Is there a gap in a qubit chain with the moves 0111 ↔ 1101 ↔ 1110 and 1010 ↔ 1100?

Each site of an infinite chain has the states |0⟩, |1⟩, and H = Σhᵢ, where hᵢ acts on 4 consecutive sites as P₁ + P₂ + (1/2)P₃, with orthogonal projectors on
P₁: 2|0111⟩ + 3|1101⟩ + 2|1110⟩
P₂: 2|1010⟩ − 3|1100⟩
P₃: the span of |0010⟩, |1001⟩, |1011⟩
Bound Δ, the infimum of the positive spectrum over all finite defects and domain walls between zero-energy states.

All bounds are rounded outwards (lower ones down, upper ones up). The percentage width comes from the printed bounds, as does the percentage after “at least”, which is rounded down.

The moves conserve the count N(1). Up to period 3, the repeating patterns on which no term acts are 0 and 1.

Upper bounds. H maps a finite defect in such patterns only to other shapes and positions of it, and any positive level among these is at least Δ (z is the Bloch phase per step, tried at ±1). A search of hundreds of defects for low levels gave these examples:
- …111 0 111… only hops, in steps of 1. On it 34H = 51 + 12z + 12z⁻¹ + 12z² + 12z⁻² + 8z³ + 8z⁻³. At z = −1 this is 35/34.
- …000 1 000… cannot move. On it H = 1/2.
- …000 11 000… and …000 101 000… form a closed class, which stays in place. On it 26H = [[18,−12], [−12,21]]. Here the lowest level is (39 − 3√65)/52 ≤ 0.2849.
- …000 110111110 111… reaches more than 1000 shapes. Keeping 3, 10, 40, 200, 1000 of them, always adding the narrowest neighbour (widths up to 9, 9, 9, 10, 12), and minimizing ⟨H²⟩/⟨H⟩, which ignores zero modes, gives Δ ≤ 1.49, 0.165, 0.1014, 0.0995, 0.0989.

On 5 sites, h₁+h₂ splits the strings on which it acts into connected classes:
00010 (and 6 more with this spectrum): 1/2
00111 01101 01110 11010 11100: [[52,78,52,0,0], [78,117,78,0,0], [52,78,104,78,52], [0,0,78,185,−24], [0,0,52,−24,205]]/221, eigenvalues 0 (×2), 13/17, 1, 21/17
01010 01100 (and 1 more with this spectrum): [[4,−6], [−6,9]]/13, eigenvalues 0, 1
01111 10111 11011 11101 11110: [[8,0,12,8,0], [0,25,0,12,8], [12,0,35,12,0], [8,12,12,26,12], [0,8,0,12,8]]/34, characteristic polynomial x(x − 1)(1156x³ − 2312x² + 859x − 68), eigenvalues 0, 0.110, 0.347, 1, 1.54
10010: 1
10101 11001: [[8,−12], [−12,31]]/26, characteristic polynomial 26x² − 39x + 4, eigenvalues (39 − √1105)/52, (39 + √1105)/52

On 7 sites, h₁+h₂+h₃+h₄ has these lowest classes:
0000010 (and 10 more with this spectrum): 1/2
the 9 strings connected to 0000111: eigenvalues 0 (×2), 0.420, 0.656, 0.808, 1, …
0001010 0001100 (and 3 more with this spectrum): [[21,−12], [−12,18]]/26, characteristic polynomial 26x² − 39x + 9, eigenvalues (39 − 3√65)/52, (39 + 3√65)/52
the 25 strings connected to 0001111: eigenvalues 0.0425, 0.0855, 0.136, 0.346, …
0010101 0011001 (and 2 more with this spectrum): [[21,−12], [−12,31]]/26, eigenvalues 1/2, 3/2
the 21 strings connected to 0011111: eigenvalues 0.0865, 0.105, 0.433, 0.475, …
0101010 0101100 0110010 (and 1 more with this spectrum): [[16,−12,−12], [−12,31,0], [−12,0,44]]/26, characteristic polynomial 338x³ − 1183x² + 1138x − 212, eigenvalues 0.244, 1.35, 1.91
0111111 1011111 1101111 1110111 1111011 1111101 1111110: [[8,0,12,8,0,0,0], [0,25,0,12,8,0,0], [12,0,43,12,12,8,0], [8,12,12,51,12,12,8], [0,8,12,12,43,12,0], [0,0,8,12,12,26,12], [0,0,0,8,0,12,8]]/34, eigenvalues 0.0248, 0.0908, 0.455, 0.827, …
1010101 1011001 1100101: [[8,−6,−6], [−6,22,0], [−6,0,22]]/13, eigenvalues 4/13, 22/13, 2

Lower bounds. Let εₘ be the least nonzero level of m consecutive terms with open ends. Terms more than 3 apart commute, so their products are ≥ 0, and ‖h‖ ≤ 1. Squaring the block and adding its translates, as Knabe did, then gives Δ ≥ (mεₘ − 3²)/(m − 3), which no length below makes positive. More flexibly, a semidefinite program makes Σᵢⱼhᵢhⱼ/(m − |i − j|) − γΣhᵢ/m + Y⊗1 − 1⊗Y ≥ 0 on the block, where Y acts on the excited states of m − 1 terms, within each class of strings that they connect. Over all translates Y cancels and only distant products are missing, so H² ≥ γH and Δ ≥ γ.
m | largest matrix | εₘ ≥ | in the class of | unknowns in Y | γ | seconds
4 | 25 | 0.0247 | 0111111 | 160 | fails (≈ −0.22) | 0.07
5 | 53 | 0.0253 | 01111111 | 681 | 0.0870 | 0.5
6 | 108 | 0.00511 | 000001111 | 2880 | 0.0962 | 6
7 | 205 | 0.000470 | 0000001111 | – | not run | 0.1

What mattered at m = 5. Each version of that inequality is limited by a worst block state (uncertified), whose products at distance 0, 1, … add up to about the best γ, in units of its energy. With Y = 0 it has 55, ≈0, 1, 43, 1% of its energy on successive terms, whereas Y forces equal shares.
version | % of its energy in the leading parts of h | products by distance | γ
Y = 0 | P₃: 55, P₁: 45, the rest: <1 | 0.725, −0.080, 0.015, −1.475, 0.001 | none
no products beyond distance 3 | P₃: 57, P₁: 34, P₂: 9 | 0.712, −0.215, −0.325, −0.302 | none
full | P₃: 57, P₁: 43, the rest: <1 | 0.7174, −0.3837, −0.2167, −0.0453, 0.0153 | 0.0870

So 0.0962 ≤ Δ ≤ 0.0989, a width of 2.7% of the upper bound. The level ε₇ ≤ 0.000471, with 52, ≈0, 1, 37, 3, 6, 1% of its energy on successive terms, lies at least 99% below Δ: the ends put it inside the bulk gap.